4 to 35 fermions held together by a Gaussian well

N identical fermions move in the three-dimensional continuum at zero total momentum, with H = Σpᵢ²/2m + Σv(rᵢⱼ) over all pairs and v(r) = −8 exp(−r²). Units are ħ = m = 1. All have the same spin. Bound the bottom E of the spectrum for N = 4, 6, 7 and 35.

Bounds are rounded outwards (lower ones down, upper ones up), with each boson energy in the summary rounded up. Gaps come from the printed numbers.

Pairs. At zero total momentum H is the sum over pairs of ap² + v with a = 2/N (Hall–Post), so an even pair is above that operator's lowest even level, and an odd pair above its lowest odd one (0 if there is none). Here every pair is odd.
Stars. H is also half the sum, over each choice of a central particle, of the others moving independently around it in ap² + v with a = 1/(N − 1) (Lévy-Leblond). They must fill its levels by Pauli's rule. Let Fₙ be the sum of the lowest n states; labels such as 1p count the levels within a partial wave. A spin state with n particles then contributes [(N − n)Fₙ + nFₙ₋₁]/2.
Upper bounds come from determinants of oscillator orbitals, the lowest being exp(−r²/2s), filled in the order x, y, z, xx, xy, xz, yy, …. With Q quanta, their internal kinetic energy is (Q + (3/2)(N − 1))/2s, and their potential energy is a sum of Talmi integrals Iₖ, the means of v in the densities r²ᵏ exp(−r²/2s). As v is concave in r², any tangent α + λr² lies above it, and that solvable problem bounds E from the same side (envelope theory).

N = 4. At a = 1/2 the even and odd levels are at least −2.996 and −0.523. So E ≥ 6 × (−0.523) ≥ −3.14. At a = 1/3 the lowest states are at or above −3.757 (1s) and −1.453 (1p ×3), so E ≥ 2 F₃ = 2 × (−6.663) ≥ −13.33. The determinant has Q = 3 and ⟨H⟩ = 3.75/s + 6I₁. At s = 0.26, I₀, I₁, … ≈ −4.2690, −2.8085, so ⟨H⟩ ≈ 14.423 − 16.851 and E ≤ −2.42.

N = 6. At a = 1/3 the even and odd levels are at least −3.757 and −1.453. So E ≥ 15 × (−1.453) ≥ −21.80. At a = 1/5 the lowest states are at or above −4.595 (1s), −2.618 (1p ×3) and −1.243 (2s), so E ≥ 3 F₅ = 3 × (−13.692) ≥ −41.08. The determinant has Q = 7 and ⟨H⟩ = 7.25/s + (29/2)I₁ − 5I₂ + (11/2)I₃. At s = 0.202, I₀, I₁, … ≈ −4.809, −3.425, −2.440, −1.738, so ⟨H⟩ ≈ 35.89 − 47.02 and E ≤ −11.13. The tangent at r = 0.975 has α ≈ −6.031 and λ ≈ 3.092, so E ≤ 15α + 14.5√(12λ) ≤ −2.14.

N = 7. At a = 2/7 the even and odd levels are at least −4.025 and −1.813. So E ≥ 21 × (−1.813) ≥ −38.08. At a = 1/6 the lowest states are at or above −4.859 (1s), −3.006 (1p ×3), −1.642 (2s) and −1.378 (1d ×5), so E ≥ 3.5 F₆ = 3.5 × (−16.897) ≥ −59.14. The determinant has Q = 9 and ⟨H⟩ = 9/s + (157/8)I₁ − (31/4)I₂ + (73/8)I₃. At s = 0.179, I₀, I₁, … ≈ −5.0552, −3.7226, −2.7412, −2.0186, so ⟨H⟩ ≈ 50.28 − 70.23 and E ≤ −19.95. The tangent at r = 0.939 has α ≈ −6.2333 and λ ≈ 3.3126, so E ≤ 21α + 18√(14λ) ≤ −8.31.

N = 35. At a = 2/35 the even and odd levels are at least −6.081 and −4.879. So E ≥ 595 × (−4.879) ≥ −2904. At a = 1/34 the lowest states are at or above −6.601 (1s), −5.707 (1p ×3), −4.891 (2s), −4.845 (1d ×5), −4.093 (2p ×3), −4.017 (1f ×7), −3.379 (3s), −3.333 (2d ×5) and −3.225 (1g ×9), so E ≥ 17.5 F₃₄ = 17.5 × (−139.080) ≥ −2434. The determinant has Q = 105 and ⟨H⟩ = 78/s + ⟨V⟩. At s = 0.0615, ⟨H⟩ ≈ 1268.3 − 2896.7 and E ≤ −1628. The tangent at r = 0.705 has α ≈ −7.286 and λ ≈ 4.867, so E ≤ 595α + 156√(70λ) ≤ −1455.

Summary. The first bound puts every pair in the even level. The gap is between the best lower bound and the upper one, relative to the size of the lower bound.
N | no Pauli rule | parity | stars | upper bound | gap
4 | −17.98 | −3.14 | −13.33 | −2.42 | 23% (parity)
6 | −56.36 | −21.80 | −41.08 | −11.13 | 49% (parity)
7 | −84.53 | −38.08 | −59.14 | −19.95 | 48% (parity)
35 | −3619 | −2904 | −2434 | −1628 | 33% (stars)
Subtracting the energy of a Gaussian state of as many bosons proves that antisymmetry costs at least −3.14 + 17.77 = 14.63 for N = 4, −21.80 + 56.08 = 34.28 for N = 6, −38.08 + 84.21 = 46.13 for N = 7 and −2434 + 3617 = 1183 for N = 35.